Building a superpotential for a sum of two powers in two dimensions, one function at a time

In the continuum in two dimensions, H = −∇² + V(r) (ħ = 1, mass ½), with V(r) = √r − 1/r. Bound the lowest level E with m = 0 and with |m| = 1 by factorizing H. Errors are relative to the kinetic energy.

Bounds are rounded outwards (lower ones down, upper ones up). Errors come from the printed numbers, unless stated otherwise.

For m = 0 and any φ(r), let A = d/dr − 1/(2r) + φ. On reduced radial functions H = A†A + L, where L = V + φ′ + φ/r − φ², so E ≥ inf L (Barta), as A†A ≥ 0. If the solution of Au = 0 has a finite norm and energy, it gives the upper bound ⟨L⟩. Maximizing inf L is a convex problem. Of 28 candidate terms, each step adds the one that does best and can be rounded and proved in interval arithmetic, with near ties going to the shorter formula. A few of the others, picked by rank, are compared with it, using unrounded and uncertified optima. The tables give each step's bounds, L at a few radii, and the time to round and prove the lower bound. Errors are measured from the middle of the node count's interval.

1. Alone, a constant leaves an error of 15%. Using 1/(2 + r) instead would make it 3.3 times as large, and using e^(−0.5r) instead would make it 3.7 times as large. With φ = 1.14, L = 0.14/r − 1.2996 + √r ≥ −0.32, tightest at r ≈ 0.43. Here u = √r exp(−1.14r).
2. Adding 1/(2 + r) removes 96% of the error. That gain would be 99% as large with e^(−0.5r), 87% with r e^(−0.25r²) and under 1% with 1/√r. With φ = 1.62 − 1.226/(2 + r), L = 0.62/r − 2.6244 + √r − 1.226/(r(2 + r)) + 3.97224/(2 + r) − 0.277076/(2 + r)² ≥ −0.1199, tightest at r ≈ 0.95. Here u = √r (2 + r)^(1.226) exp(−1.62r).
3. Adding r/√(1 + r²) removes 70% of the error. That gain would be 95% as large with r e^(−0.5r), 15% with 1/(1 + r) and under 1% with 1/√r. With φ = 1.82 − 1.626/(2 + r) − 0.0883r/√(1 + r²), L = 0.82/r − 3.3124 + √r − 0.1766/√(1 + r²) + 0.321412r/√(1 + r²) − 1.626/(r(2 + r)) + 5.91864/(2 + r) − 0.00779689r²/(1 + r²) − 0.2871516r/((2 + r)√(1 + r²)) − 1.017876/(2 + r)² + 0.0883r²/(1 + r²)^(3/2) ≥ −0.1134, tightest at r ≈ 0.22 and 1.3.
4. Adding r e^(−r²) removes 68% of the error. That gain would be 74% as large with r/(4 + r²). With φ = 1.99 − 1.9728/(2 + r) − 0.1731r/√(1 + r²) + 0.0171r e^(−r²), φ′ = 1.9728/(2 + r)² − 0.1731/(1 + r²)^(3/2) + 0.0171(1 − 2r²)e^(−r²) and L ≥ −0.11146, tightest at r ≈ 0.090, 0.57, 1.2 and 2.0.
5. Adding r e^(−25r²) removes 44% of the error. That gain would be 73% as large with 1/r. With φ = 2 − 1.9943/(2 + r) − 0.1782r/√(1 + r²) + 0.01863r e^(−r²) + 0.0041r e^(−25r²), φ′ = 1.9943/(2 + r)² − 0.1782/(1 + r²)^(3/2) + 0.01863(1 − 2r²)e^(−r²) + 0.0041(1 − 50r²)e^(−25r²) and L ≥ −0.11107, tightest at r ≈ 0.075, 0.31, 0.58, 1.1 and 2.1.

A validated node count gives −0.11056441 < E < −0.11056440, with a kinetic energy near 1.39.
step | lower | error | upper | error | L(0.05) | L(0.29) | L(0.7) | L(1.4) | L(3) | time
1 | −0.32 | 15% | −0.100 | 0.76% | 1.72 | −0.28 | −0.26 | −0.02 | 0.48 | 6 ms
2 | −0.1199 | 0.67% | −0.11042 | 0.010% | −0.0900 | −0.1123 | −0.1175 | −0.1116 | 0.016 | 20 ms
3 | −0.1134 | 0.20% | −0.110546 | 0.0013% | −0.0744 | −0.1133 | −0.1123 | −0.1133 | −0.0597 | 60 ms
4 | −0.11146 | 0.064% | −0.1105627 | 0.00012% | −0.10522 | −0.10986 | −0.11137 | −0.11136 | −0.0992 | 0.1 s
5 | −0.11107 | 0.036% | −0.1105630 | 0.00010% | −0.10881 | −0.11105 | −0.11099 | −0.11082 | −0.10071 | 0.2 s

Refitting without one term multiplies the final unrounded error by 56 (a constant), 27 (1/(2 + r)), 10 (r/√(1 + r²)), 5.5 (r e^(−r²)) and 1.8 (r e^(−25r²)). At step 4 the dual optimum (uncertified), the lowest-energy distribution that these terms can't rule out, puts probabilities 0.098, 0.597, 0.178 and 0.127 at r ≈ 0.0902, 0.569, 1.21 and 1.91. Its ⟨r⟩ ≈ 0.806 and ⟨V⟩ ≈ −1.50 compare with the true 0.812 and −1.50.

For |m| = 1, L = V + φ′ + 3φ/r − φ².

1. Alone, a constant leaves an error of 22%. Using 1/(10 + r) instead would make it 1.5 times as large, and using e^(−0.1r) instead would make it 1.5 times as large. With φ = 0.8, L = 1.4/r − 0.64 + √r ≥ 1.474, tightest at r ≈ 2.0. Here u = r^(3/2) exp(−0.8r).
2. Adding 1/(5 + r) removes 98% of the error. That gain would be 99% as large with r e^(−0.1r). With φ = 1.72 − 6.766/(5 + r), L = 4.16/r − 2.9584 + √r − 20.298/(r(5 + r)) + 23.27504/(5 + r) − 39.012756/(5 + r)² ≥ 1.6138, tightest at r ≈ 0.95 and 2.6. Here u = r^(3/2) (5 + r)^(6.766) exp(−1.72r).
3. Adding r/(25 + r²) removes 81% of the error. That gain would be 98% as large with r e^(−0.04r²). With φ = 1.944 − 7.903/(5 + r) − 0.87r/(25 + r²), L = 4.832/r − 3.779136 + √r − 23.709/(r(5 + r)) + 30.726864/(5 + r) − 3.48/(25 + r²) + 3.38256r/(25 + r²) − 54.554409/(5 + r)² − 13.75122r/((5 + r)(25 + r²)) + 0.9831r²/(25 + r²)² ≥ 1.61623, tightest at r ≈ 2.4.

A validated node count gives 1.61679823 < E < 1.61679824, with a kinetic energy near 0.639.
step | lower | error | upper | error | L(0.5) | L(1.3) | L(2.2) | L(3.4) | L(6) | time
1 | 1.474 | 22% | 1.640 | 3.6% | 2.867 | 1.577 | 1.480 | 1.616 | 2.043 | 6 ms
2 | 1.6138 | 0.47% | 1.616852 | 0.0084% | 1.6298 | 1.6149 | 1.6144 | 1.6163 | 1.6704 | 30 ms
3 | 1.61623 | 0.089% | 1.6168004 | 0.00034% | 1.6338 | 1.61624 | 1.61624 | 1.61624 | 1.62116 | 60 ms

At step 3 the dual optimum (uncertified), the lowest-energy distribution that these terms can't rule out, puts probabilities 0.5364 and 0.4636 at r ≈ 1.356 and 3.570. Its ⟨r⟩ ≈ 2.38 and ⟨V⟩ ≈ 0.975 compare with the true 2.37 and 0.978.

These factorizations alone put the excitation energy between 1.7267 and 1.7279.